The ⁴F terms of g¹⁵ with Coulomb repulsion in a trap: a test of Hund's second rule by pair counting

15 electrons occupy the 18 states of one l = 4 shell, without spin–orbit coupling. With n_λ the number of pairs of orbital angular momentum λ,
H = 100 n₀ + 37 n₁ + 25 n₂ − 2 n₃ − 5 n₄ − 21 n₅ − 14 n₆ − 21 n₇ + 26 n₈,
scaled and rounded from Coulomb repulsion between nodeless oscillator orbitals, less its monopole part. Bound E, the lowest of the two ⁴F terms, and compare it with the term that Hund's rules pick.

Bounds are rounded outwards (lower ones down, upper ones up), and the distance to Hund's term up. Gaps and percentages come from the printed numbers.

Hund's term ⁴M occurs once and contains the determinant with m = 4, …, −4 up and m = 4, 3, 2, 1, 0, −1 down. That has n₀ = 2/3, n₁ = 6, n₂ = 10/3, n₃ = 14, n₄ = 6, n₅ = 295/13, n₆ = 26/3, n₇ = 420/13 and n₈ = 34/3, so E(⁴M) ≈ −667.67.

Minimizing ⟨H⟩ over mean n_λ ≥ 0, under conditions that every state obeys, bounds E from below. Of the 105 pairs, spin 3/2 makes Y = n₁ + n₃ + n₅ + n₇ = S(S + 1)/2 + 3·15·13/8 = 75 triplets. L = 3 fixes X = 2 n₁ + 6 n₂ + 12 n₃ + 20 n₄ + 30 n₅ + 42 n₆ + 56 n₇ + 72 n₈ at 12 + 15·13·20 = 3912. So E ≥ −1995.0, at n₅ = 774/13, n₆ = 30 and n₇ = 201/13. The squares of the charge and spin multipoles of rank k ≤ 8 can't be negative: G_k = 15 + 2 Σ R_k n_λ ≥ 0 and G′_k = 45 + 2 (Σ_(λ odd) − 3 Σ_(λ even)) R_k n_λ ≥ 0, with the 6j symbol R_k = 9(−1)^λ{4 4 λ; 4 4 k}. The three holes form pairs too. In a channel of w = 2λ + 1 (singlet) or 3(2λ + 1) (triplet) states, reordering the operators counts h_λ = n_λ + w(1 − 2·15/18) ≥ 0 of them, so n₀ ≥ 2/3, n₁ ≥ 6, n₂ ≥ 10/3, n₃ ≥ 14, n₄ ≥ 6, n₅ ≥ 22, n₆ ≥ 26/3, n₇ ≥ 30 and n₈ ≥ 34/3. With v particles unpaired (the seniority), the quasi-spin Casimir gives n₀ = (15 − v)(5 − v)/36. Only v = 3 occurs here, so n₀ = 2/3.

Each step imposes the violated condition that raises the bound most. Only the closest runners-up are named, and bounds come from the unrounded minima.
1. G₂ = 15 + (1540 n₀ + 1309 n₁ + 883 n₂ + 334 n₃ − 230 n₄ − 665 n₅ − 791 n₆ − 392 n₇ + 784 n₈)/770 is −75.1 there. Imposing G₂ ≥ 0 gives E ≥ −1067.3, at n₂ = 561/49, n₃ ≈ 16.54, n₄ = 909/49 and n₇ ≈ 58.46. In its place, n₈ ≥ 34/3 would give −1541.7, n₁ ≥ 6 would give −1647.0 and G′₆ (which was −45) would give −1670.4.
2. G₄ = 15 + (2002 n₀ + 1001 n₁ − 299 n₂ − 949 n₃ − 467 n₄ + 581 n₅ + 721 n₆ − 784 n₇ + 196 n₈)/1001 is −58.5 there. Imposing G₄ ≥ 0 gives E ≥ −763.8, at n₁ = 13/14, n₂ = 249/11, n₅ ≈ 34.76, n₇ = 511/13 and n₈ = 81/11. In its place, n₅ ≥ 22 would give −892.0, n₈ ≥ 34/3 would give −913.6 and G′₇ (which was −34) would give −927.8.
3. Imposing n₀ ≥ 2/3 gives E ≥ −735.2, at n₀ = 2/3, n₁ = 17/30, n₂ = 112/5, n₅ = 891/26, n₇ ≈ 40.16 and n₈ = 104/15. In its place, G₆ (which was −42) would give −742.0.
4. G′₂ = 45 − (4620 n₀ − 1309 n₁ + 2649 n₂ − 334 n₃ − 690 n₄ + 665 n₅ − 2373 n₆ + 392 n₇ + 2352 n₈)/770 is −106 there. Imposing G′₂ ≥ 0 gives E ≥ −713.0, at n₀ = 2/3, n₂ ≈ 2.79, n₃ ≈ 26.63, n₅ ≈ 26.59, n₆ ≈ 11.76, n₇ ≈ 21.77 and n₈ ≈ 14.79. In its place, G₆ (which was −40) would give −714.1.
5. Imposing n₄ ≥ 6 gives E ≥ −706.7, at n₀ = 2/3, n₁ ≈ 1.34, n₃ ≈ 24.01, n₄ = 6, n₅ ≈ 27.98, n₆ ≈ 7.72, n₇ ≈ 21.67 and n₈ ≈ 15.61. In its place, G′₄ (which was −17) would give −711.9.
6. Imposing n₆ ≥ 26/3 gives E ≥ −705.0, at n₀ = 2/3, n₁ = 101/10, n₂ = 373/30, n₄ = 6, n₅ = 231/13, n₆ = 26/3, n₇ ≈ 47.13 and n₈ = 67/30. In its place, n₁ ≥ 6 would give −705.9.
7. Imposing n₈ ≥ 34/3 gives E ≥ −704.9, at n₀ = 2/3, n₁ = 219/50, n₂ = 10/3, n₃ ≈ 16.99, n₄ = 6, n₅ ≈ 24.00, n₆ = 26/3, n₇ ≈ 29.63 and n₈ = 34/3. In its place, n₃ ≥ 14 would give −704.9.
8. Imposing n₇ ≥ 30 gives E ≥ −686.1, at n₀ = 2/3, n₁ ≈ 6.47, n₃ ≈ 16.86, n₄ = 28/3, n₅ ≈ 21.67, n₆ = 26/3, n₇ = 30 and n₈ = 34/3. In its place, n₁ ≥ 6 would give −698.2.
9. Imposing n₂ ≥ 10/3 gives E ≥ −681.4, at n₀ = 2/3, n₁ ≈ 4.85, n₂ = 10/3, n₃ ≈ 16.79, n₄ = 6, n₅ ≈ 23.36, n₆ = 26/3, n₇ = 30 and n₈ = 34/3. In its place, G′₆ (which was −7.4) would give −684.0.
10. Imposing n₁ ≥ 6 gives E ≥ −648.7, at n₀ = 2/3, n₁ = 6, n₂ = 10/3, n₃ = 15, n₄ = 6, n₅ = 24, n₆ = 26/3, n₇ = 30 and n₈ = 34/3. In its place, G₇ (which was −1.3) would give −665.1.
Now all 25 hold. The linear program's multipliers give a certificate, in which no term after the first is negative in this sector. Using Σ n_λ = 105,
H = −1946/3 + (755/9) h₀ + (128/9) h₆ + (773/9) h₈ + (247/9) h₇ + (137/9) h₂ + (256/9) h₁ − (49/9) (Y − 75) − (19/18) (X − 3912) ≥ −1946/3.

The best ⁴F vector in 7 determinants, with n_λ ≈ 0.67, 6.06, 3.33, 15.02, 6.00, 23.84, 8.67, 30.08, 11.33, gives E ≤ −644.7. Its excess of 4.0 over −648.7 comes from the certificate's terms (multiplier times value in the unrounded state), led by (247/9)·0.0783 for h₇ (54%) and (256/9)·0.0611 for h₁ (43%). The other 3% is rounding. The linear program (5 ms) leaves a gap of 17% of 23.0, that vector's distance to ⁴M. For O cubic in the fermion operators, O†O + OO† ≥ 0 has no three-body part. These T1 and T2 conditions (0.1 s) don't change the figure.
So 18.9 ≤ E − E(⁴M) ≤ 23.0. The ⁴F terms obey Hund's second rule, as is proved from step 10 on.

Lower and upper bounds on the lowest term of each of these types, measured from ⁴M:
term | how many | linear program | + T1, T2 | at most
⁴P | 1 | 29.4 | 29.4 | 29.6
⁴F | 2 | 18.9 | 18.9 | 23.0
⁴G | 1 | 10.4 | 10.4 | 47.7
⁴H | 1 | −0.1 | 4.4 | 55.2
⁴I | 1 | −0.1 | 2.1 | 7.0
⁴K | 1 | −0.1 | −0.1 | 16.4